When does a Dirac level dive? Critical couplings of the softened Coulomb field (1 − e^(−50r))/r in two dimensions

In the continuum in two dimensions (ħ = c = 1, unit mass), the radial Dirac equations are G′ + κG/r = (1 + E − V)F and F′ − κF/r = (1 − E + V)G. Here V = −ζf, with f = (1 − e^(−50r))/r. For κ = −1/2, 1/2 and −3/2, bound the ζ at which the lowest level reaches the lower continuum, E = −1. Errors are relative to that ζ.

Bounds are rounded outwards (lower ones down, upper ones up). Errors come from the printed numbers.

At E = −1, eliminating F leaves the form ∫[(G′ + κG/r)²/(ζf) + (2 − ζf)G²] dr, which is positive until the level dives. Completing the square with any y(r) gives ζ ≥ inf L, where L = (2 + y′ − 2κy/r)/((1 + y²)f). Setting the form to zero for a trial G, with averages in G², gives ζ ≤ (1 + √(1 + PK))/P, with P = ⟨f⟩ and K = ⟨(G′/G + κ/r)²/f⟩. From a simple start, and with coefficients from convex optimization, each step adds the term that does best and can be rounded and proved in interval arithmetic, with near ties going to the shorter formula. A few of the others, picked by rank, are compared with it, using unrounded and uncertified optima. The tables give L at a few radii, the lower bound's error, and the time to round and prove it. Errors are measured from the middle of a validated node count's interval.

Take κ = −1/2.
1. With y = 0.9, L = (2 + 0.9/r)/(1.81f) ≥ 0.591, tightest at r ≈ 0.066.
2. Adding r/(0.1 + r) removes 90% of the error. That gain would be 95% as large with ln(1 + 20r) and 53% with r/(0.04 + r²). With y = 0.06 + 1.58r/(0.1 + r), y′ + y/r = 0.06/r + 31.6(1 + 5r)/(1 + 10r)² and L ≥ 0.832, tightest at r ≈ 0.025 and 0.22.
3. Adding r e^(−5r) removes 79% of the error. That gain would be 82% as large with r/(0.04 + r²) and 10% with r/√(0.0001 + r²). With y = 0.03 + 2.07r/(0.1 + r) − 3.16r e^(−5r), y′ + y/r = 0.03/r + 41.4(1 + 5r)/(1 + 10r)² + 3.16(5r − 2)e^(−5r) and L ≥ 0.8529, tightest at r ≈ 0.019, 0.15 and 0.52.
4. Adding e^(−100r) removes 30% of the error. That gain would be 83% as large with ln(1 + 100r) and 7.6% with r e^(−100r). With y = 0.0263 + 2.08r/(0.1 + r) − 3.26r e^(−5r) − 0.022e^(−100r), y′ + y/r = 0.0263/r + 41.6(1 + 5r)/(1 + 10r)² + 3.26(5r − 2)e^(−5r) + (2.2 − 0.022/r)e^(−100r) and L ≥ 0.8546, tightest at r ≈ 0.012, 0.12 and 0.55.
A node count gives 0.85847 < ζ < 0.85848.
step | L(0.007) | L(0.032) | L(0.099) | L(0.31) | L(1) | error | time
1 | 1.710 | 0.667 | 0.611 | 0.840 | 1.602 | 31% | 8 ms
2 | 0.904 | 0.835 | 0.845 | 0.841 | 1.120 | 3.1% | 30 ms
3 | 0.8758 | 0.8545 | 0.8539 | 0.8560 | 0.9066 | 0.65% | 70 ms
4 | 0.8558 | 0.8550 | 0.8549 | 0.8592 | 0.9048 | 0.45% | 0.2 s
G = √r e^(−6.3r) has P = 3150/313 ≈ 10.0639 and K = ⟨6.3²/f⟩ ≈ 6.36665, so ζ ≤ 0.901 (5.0%). G = √r e^(−4√r) has P ≈ 7.83395 and K = ⟨(2/√r)²/f⟩ ≈ 4.31102, so ζ ≤ 0.881 (2.6%).

Take κ = 1/2.
1. With y = −0.9, L = (2 + 0.9/r)/(1.81f) ≥ 0.59, tightest at r ≈ 0.066.
2. Adding 1/√r removes 86% of the error. That gain would be 89% as large with 1/(0.02 + r). With y = 0.6 − 0.377/√r, y′ − y/r = −0.6/r + 0.5655/r^(3/2) and L ≥ 1.003, tightest at r ≈ 0.034 and 0.22.
3. Adding r e^(−5r) removes 52% of the error. That gain would be 99.6% as large with r/(0.04 + r²). With y = 1.2 − 0.469/√r − 4.26r e^(−5r), y′ − y/r = −1.2/r + 0.7035/r^(3/2) + 21.3r e^(−5r) and L ≥ 1.039, tightest at r ≈ 0.022, 0.14 and 0.74.
A node count gives 1.07165 < ζ < 1.07166.
step | L(0.005) | L(0.026) | L(0.075) | L(0.23) | L(1) | error | time
1 | 2.27 | 0.72 | 0.59 | 0.75 | 1.60 | 45% | 9 ms
2 | 1.432 | 1.012 | 1.032 | 1.004 | 1.872 | 6.4% | 50 ms
3 | 1.288 | 1.041 | 1.068 | 1.075 | 1.103 | 3.0% | 90 ms
G = r^(3/2) e^(−12r) has P = 391400/50653 ≈ 7.72708 and K = ⟨(2/r − 12)²/f⟩ ≈ 8.98319, so ζ ≤ 1.22 (14%). G = r² e^(−12r^(1/3)) has P ≈ 5.99471 and K = ⟨(2.5/r − 4/r^(2/3))²/f⟩ ≈ 4.82250, so ζ ≤ 1.0792 (0.70%).

Take κ = −3/2.
1. With y = 0.9, L = (2 + 2.7/r)/(1.81f) ≥ 1.6, tightest at r ≈ 0.086.
2. Adding 1/(0.1 + r) removes 92% of the error. That gain would be 98% as large with ln(1 + 100r). With y = 1.62 − 0.149/(0.1 + r), y′ + 3y/r = 4.86/r − 1.49(3 + 20r)/(r(1 + 10r)²) and L ≥ 1.807, tightest at r ≈ 0.050 and 0.27.
3. Adding r e^(−20r) removes 59% of the error. That gain would be 87% as large with e^(−10r). With y = 1.636 − 0.1615/(0.1 + r) + 2.9r e^(−20r), y′ + 3y/r = 4.908/r − 1.615(3 + 20r)/(r(1 + 10r)²) + 58(0.2 − r)e^(−20r) and L ≥ 1.8183, tightest at r ≈ 0.069 and 0.22.
A node count gives 1.82613 < ζ < 1.82614.
step | L(0.02) | L(0.054) | L(0.12) | L(0.28) | L(0.8) | error | time
1 | 2.39 | 1.66 | 1.63 | 1.80 | 2.38 | 12% | 9 ms
2 | 1.912 | 1.808 | 1.825 | 1.807 | 1.961 | 1.0% | 70 ms
3 | 1.8196 | 1.8191 | 1.8196 | 1.8196 | 1.963 | 0.43% | 0.1 s
G = r^(3/2) e^(−14r) has P = 1584100/177957 ≈ 8.90159 and K = ⟨14²/f⟩ ≈ 28.1850, so ζ ≤ 1.896 (3.8%). G = r^(5/2) e^(−16r^(1/3)) has P ≈ 7.56551 and K = ⟨(1/r − 16/(3r^(2/3)))²/f⟩ ≈ 21.7142, so ζ ≤ 1.8315 (0.29%).

The local and trial bounds alone prove that κ = −1/2 dives before κ = 1/2, and prove that κ = 1/2 dives before κ = −3/2.